Squares of differential operators for a position-dependent mass

(a) On the line, with p = −i d/dx, let H = 2px²p + p² + 3x² + 2x. Enclose E₀, the infimum of ⟨H⟩.
(b) As in (a), with H = 2px²p + p² + 3x² + 4x.
(c) As in (a), with H = 2px²p + p² + 3x² + 6x.

Bounds are rounded outwards (lower ones down, upper ones up). Gaps and percentages come from the rounded numbers as printed.

(a) H is real, so take ψ real. Products are reduced by parts: ∫fψψ′ = −½∫f′ψ².

The squares
  2‖xψ′‖² = ⟨2px²p⟩
  ‖ψ′ + (17/10)xψ + (3/5)ψ‖² = ⟨p² + (289/100)x² + (51/25)x − 67/50⟩
  (11/100)‖xψ − (2/11)ψ‖² = ⟨(11/100)x² − (1/25)x + 1/275⟩
add up to ⟨H − 147/110⟩, so E₀ ≥ 147/110 > 1.33.

Mixing xψ′ into the squares does better:
  2‖xψ′ − (1/3)xψ + (1/3)ψ‖² = ⟨2px²p + (2/9)x² + (8/9)x − 4/9⟩
  ‖ψ′ + (5/3)xψ + (1/3)ψ‖² = ⟨p² + (25/9)x² + (10/9)x − 14/9⟩
These add up to ⟨H − 2⟩, so E₀ ≥ 2.

The state e^(−3(x + 1/4)²/4) has ⟨px²p⟩ = 51/64, ⟨p²⟩ = 3/4, ⟨x²⟩ = 19/48 and ⟨x⟩ = −1/4, so E₀ ≤ 51/32 + 3/4 + 19/16 − 1/2 = 97/32 < 3.04.

So 2.00 ≤ E₀ ≤ 3.04, a gap of 49% of the height above the least value of H's Weyl symbol (2.11). Numerically (uncertified) E₀ ≈ 2.773. On the same scale the lower bounds 1.33 and 2.00 miss it by 68% and 37%, and the upper by 13%.

(b) The squares
  2‖xψ′‖² = ⟨2px²p⟩
  ‖ψ′ + (17/10)xψ + (11/10)ψ‖² = ⟨p² + (289/100)x² + (187/50)x − 49/100⟩
  (11/100)‖xψ + (13/11)ψ‖² = ⟨(11/100)x² + (13/50)x + 169/1100⟩
add up to ⟨H − 37/110⟩, so E₀ ≥ 37/110 > 0.33.

Mixing xψ′ into the squares does better:
  2‖xψ′ − (7/10)xψ + (1/5)ψ‖² = ⟨2px²p + (49/50)x² + (56/25)x − 8/25⟩
  ‖ψ′ + (7/5)xψ + (3/5)ψ‖² = ⟨p² + (49/25)x² + (42/25)x − 26/25⟩
  (3/50)‖xψ + (2/3)ψ‖² = ⟨(3/50)x² + (2/25)x + 2/75⟩
These add up to ⟨H − 4/3⟩, so E₀ ≥ 4/3 > 1.33.

The state e^(−3(x + 1/2)²/4) has ⟨px²p⟩ = 15/16, ⟨p²⟩ = 3/4, ⟨x²⟩ = 7/12 and ⟨x⟩ = −1/2, so E₀ ≤ 15/8 + 3/4 + 7/4 − 2 = 19/8 < 2.38.

So 1.33 ≤ E₀ ≤ 2.38, a gap of 45% of the height above the least value of H's Weyl symbol (2.35). Numerically (uncertified) E₀ ≈ 2.014. On the same scale the lower bounds 0.33 and 1.33 miss it by 72% and 29%, and the upper by 16%.

(c) The squares
  2‖xψ′‖² = ⟨2px²p⟩
  ‖ψ′ + (5/3)xψ + (5/3)ψ‖² = ⟨p² + (25/9)x² + (50/9)x + 10/9⟩
  (2/9)‖xψ + ψ‖² = ⟨(2/9)x² + (4/9)x + 2/9⟩
add up to ⟨H + 4/3⟩, so E₀ ≥ −4/3 > −1.34.

Mixing xψ′ into the squares does better:
  2‖xψ′ − xψ − (1/6)ψ‖² = ⟨2px²p + 2x² + (14/3)x + 7/18⟩
  ‖ψ′ + xψ + (2/3)ψ‖² = ⟨p² + x² + (4/3)x − 5/9⟩
These add up to ⟨H − 1/6⟩, so E₀ ≥ 1/6 > 0.16.

The state e^(−3(x + 1/2)²/4) has ⟨px²p⟩ = 15/16, ⟨p²⟩ = 3/4, ⟨x²⟩ = 7/12 and ⟨x⟩ = −1/2, so E₀ ≤ 15/8 + 3/4 + 7/4 − 3 = 11/8 < 1.38.

So 0.16 ≤ E₀ ≤ 1.38, a gap of 45% of the height above the least value of H's Weyl symbol (2.73). Numerically (uncertified) E₀ ≈ 0.730. On the same scale the lower bounds −1.34 and 0.16 miss it by 76% and 21%, and the upper by 24%.